Is there a complete gap above band 2 of a tetragonal lattice with space group P4₂/mnm?

An atom in the infinite continuum has H = −∇² + V with

V = 2.5 (cos x cos z + cos y cos z) + (sin 2x sin y + sin x sin 2y).

The coordinates are the phases bᵢ·r of the cell's reciprocal basis, so ∇² = ∂x² + ∂y² + 0.75∂z², with energies in units of ħ²b₁²/2m. Reciprocal vectors G = (h, j, l) have integer entries, and |G|² = h² + j² + 0.75l². Bound Δ = min E₃(k) − max E₂(k), over the whole Brillouin zone of the primitive cell.

Bounds are rounded outwards (lower ones down, upper ones up), and squared distances are rounded up. Percentages and bounds on Δ come from the printed numbers, unless marked “before rounding” or “by slope”.

Term by term V ≥ −(2.5×2 + 1×2) = −7, and subdividing the cell proves V ≥ v = −5.2. Treated as separate oscillators (uncertified), the wells give no gap above band 2, to the digits shown.

well at (in units of π) | per primitive cell | V | curvatures κ | quanta √(2κ) | lowest level
(5/6, 5/6, 0) | 4 | −5.20 | 2.60, 3.25, 6.06 | 2.28, 2.55, 3.48 | −1.05

Symmetry and time reversal leave 1/16 of the zone, a polyhedron with corners Γ = (0, 0, 0), Z = (0, 0, 1/2), X = (1/2, 0, 0), R = (1/2, 0, 1/2), M = (1/2, 1/2, 0) and A = (1/2, 1/2, 1/2), where |k|² ≤ 11/16. Plane waves up to a cutoff give upper bounds. On the rest H(k) ≥ d(G) = (|G| − |k|max)² − 5.2. If every d exceeds −0.5, subtracting Σ V|G⟩⟨G|V/(d + 0.5) over them (Schur) gives a lower matrix, whose levels below −0.5 are lower bounds at every k. Where a coarse search puts the edges, the two matrices give:

G² up to | waves | least d | E₂ at Γ | E₃ at M
3 | 29 | (√4 − 0.829)² − 5.2 ≈ −3.8 | ≤ −1.33, no lower bound | ≤ 0.12, no lower bound
5.75 | 81 | (√6.75 − 0.829)² − 5.2 ≈ −2.1 | ≤ −1.77, no lower bound | ≤ −0.47, no lower bound
9.75 | 147 | (√10 − 0.829)² − 5.2 ≈ 0.2 | [−2.02, −1.83] | [−1.40, −0.57]
14.75 | 277 | (√15.75 − 0.829)² − 5.2 ≈ 4.7 | [−1.8571, −1.8539] | [−0.648, −0.631]
20 | 455 | (√20.75 − 0.829)² − 5.2 ≈ 8.7 | [−1.85531, −1.85488] | [−0.6393, −0.6374]

With 455 waves, the symmetry points and corners show that Δ ≤ −0.63 + 1.86 = 1.23:

k | levels for V = 0 | lower bands, roughly | E₂ | E₃
Γ | 0, 3/4 (×2) | −1.9 | [−1.86, −1.85] | [−0.58, −0.57]
Z | 3/16 (×2), 19/16 (×8) | −1.9 | [−1.88, −1.87] | [−0.58, −0.57]
X | 1/4 (×2), 1 (×4) | −1.9 | [−1.88, −1.86] | [−0.61, −0.60]
R | 7/16 (×4) | −1.9 | [−1.87, −1.86] | [−0.62, −0.60]
M | 1/2 (×4) | −1.9 | [−1.87, −1.86] | [−0.64, −0.63]
A | 11/16 (×8) | −1.9 | [−1.87, −1.86] | [−0.64, −0.63]

In between, use that H(k) − |k|² is affine in k. Cut the domain into eight cells and freeze the two lowest states of each centre. Their top Ritz value is at least E₂ and convex in k, so the corners prove E₂ ≤ −1.72:

corners (worst 6 cells) | top Ritz value there
(1/4, 1/4, 1/4), Z, R, A | −1.82, −1.73, −1.79, −1.72
(1/4, 1/4, 1/4), X, M, A | −1.81, −1.73, −1.79, −1.74
(1/4, 1/4, 1/4), X, R, A | −1.81, −1.75, −1.80, −1.73
Γ, Z, R, (1/4, 1/4, 1/4) | −1.73, −1.80, −1.73, −1.81
(1/4, 1/4, 0), X, M, (1/4, 1/4, 1/4) | −1.84, −1.78, −1.77, −1.81
Γ, X, (1/4, 0, 1/4), (1/4, 1/4, 1/4) | −1.77, −1.78, −1.84, −1.81

For E₃, cut the domain afresh, and in each cell add to the lower matrix a large multiple of the projector on the centre's two lowest states. That has rank two, so the least eigenvalue μ is still at most E₃. For any point c, μ − |k − c|² is concave in k, so its least value at the corners bounds the whole cell. With rounded entries this gives E₃ ≥ −0.79:

corners (worst 6 cells) | μ there | c | squared distance to c | least difference
(1/4, 1/4, 1/4), X, M, A | −0.64, −0.68, −0.68, −0.67 | (0.5, 0.25, 0.24) | 0.07, 0.11, 0.11, 0.12 | −0.79
(1/4, 1/4, 1/4), X, R, A | −0.64, −0.64, −0.64, −0.71 | (0.5, 0.29, 0.29) | 0.07, 0.15, 0.12, 0.08 | −0.79
Γ, Z, R, (1/4, 1/4, 1/4) | −0.62, −0.61, −0.69, −0.64 | (0.29, 0, 0.29) | 0.15, 0.12, 0.08, 0.07 | −0.77
(1/4, 1/4, 0), X, M, (1/4, 1/4, 1/4) | −0.62, −0.68, −0.71, −0.62 | (0.5, 0.28, 0) | 0.07, 0.08, 0.05, 0.12 | −0.76
(1/4, 1/4, 1/4), (1/4, 1/4, 1/2), R, A | −0.62, −0.62, −0.68, −0.71 | (0.5, 0.28, 0.5) | 0.12, 0.07, 0.08, 0.05 | −0.76
Γ, X, R, (1/4, 1/4, 1/4) | −0.65, −0.65, −0.65, −0.64 | (0.25, 0, 0.25) | 0.11, 0.11, 0.11, 0.07 | −0.76

Conversely, E₂ ≥ −1.85531 at Γ and E₃ ≤ −0.6374 at M, so Δ ≤ 1.21791. The slack is the distance to that, as a share of its size. Now bisect the worst cell repeatedly, each half keeping its parent's bound if that is better. Here the corner values and distances aren't rounded. For comparison, the last column uses only that √(E + 5.2) has slope at most 1 in k, with at least as many cells.

cells | max E₂ ≤ | min E₃ ≥ | Δ ≥ | slack | time | Δ ≥, by slope
3 + 3 | −1.63 | −0.91 | 0.72 | 41% | 0.5 s | −2.44
8 + 8 | −1.72 | −0.79 | 0.93 | 24% | 1.6 s | −1.61
40 + 40 | −1.809 | −0.685 | 1.124 | 7.7% | 9.1 s | −0.55
200 + 200 | −1.846 | −0.643 | 1.203 | 1.2% | 51 s | 0.30
800 + 200 | −1.8541 | −0.6421 | 1.2120 | 0.49% | 71 s | 0.66

So 1.2120 ≤ Δ ≤ 1.21791, and the gap is complete. Before rounding, the cutoff's uncertainty in the two levels behind the upper bound makes up 38% of this interval. The cells that could still hold the edges are too spread out to locate them.

The same proof at other depths gives:

V scaled by | max E₂ | min E₃ | Δ
0.25 | [0.34, 0.35] | [0.45, 0.46] | [0.10, 0.12]
0.5 | [−0.30, −0.29] | [0.29, 0.30] | [0.58, 0.60]
0.75 | [−1.04, −1.03] | [−0.07, −0.05] | [0.96, 0.99]
1 | [−1.85531, −1.8541] | [−0.6421, −0.6374] | [1.2120, 1.21791]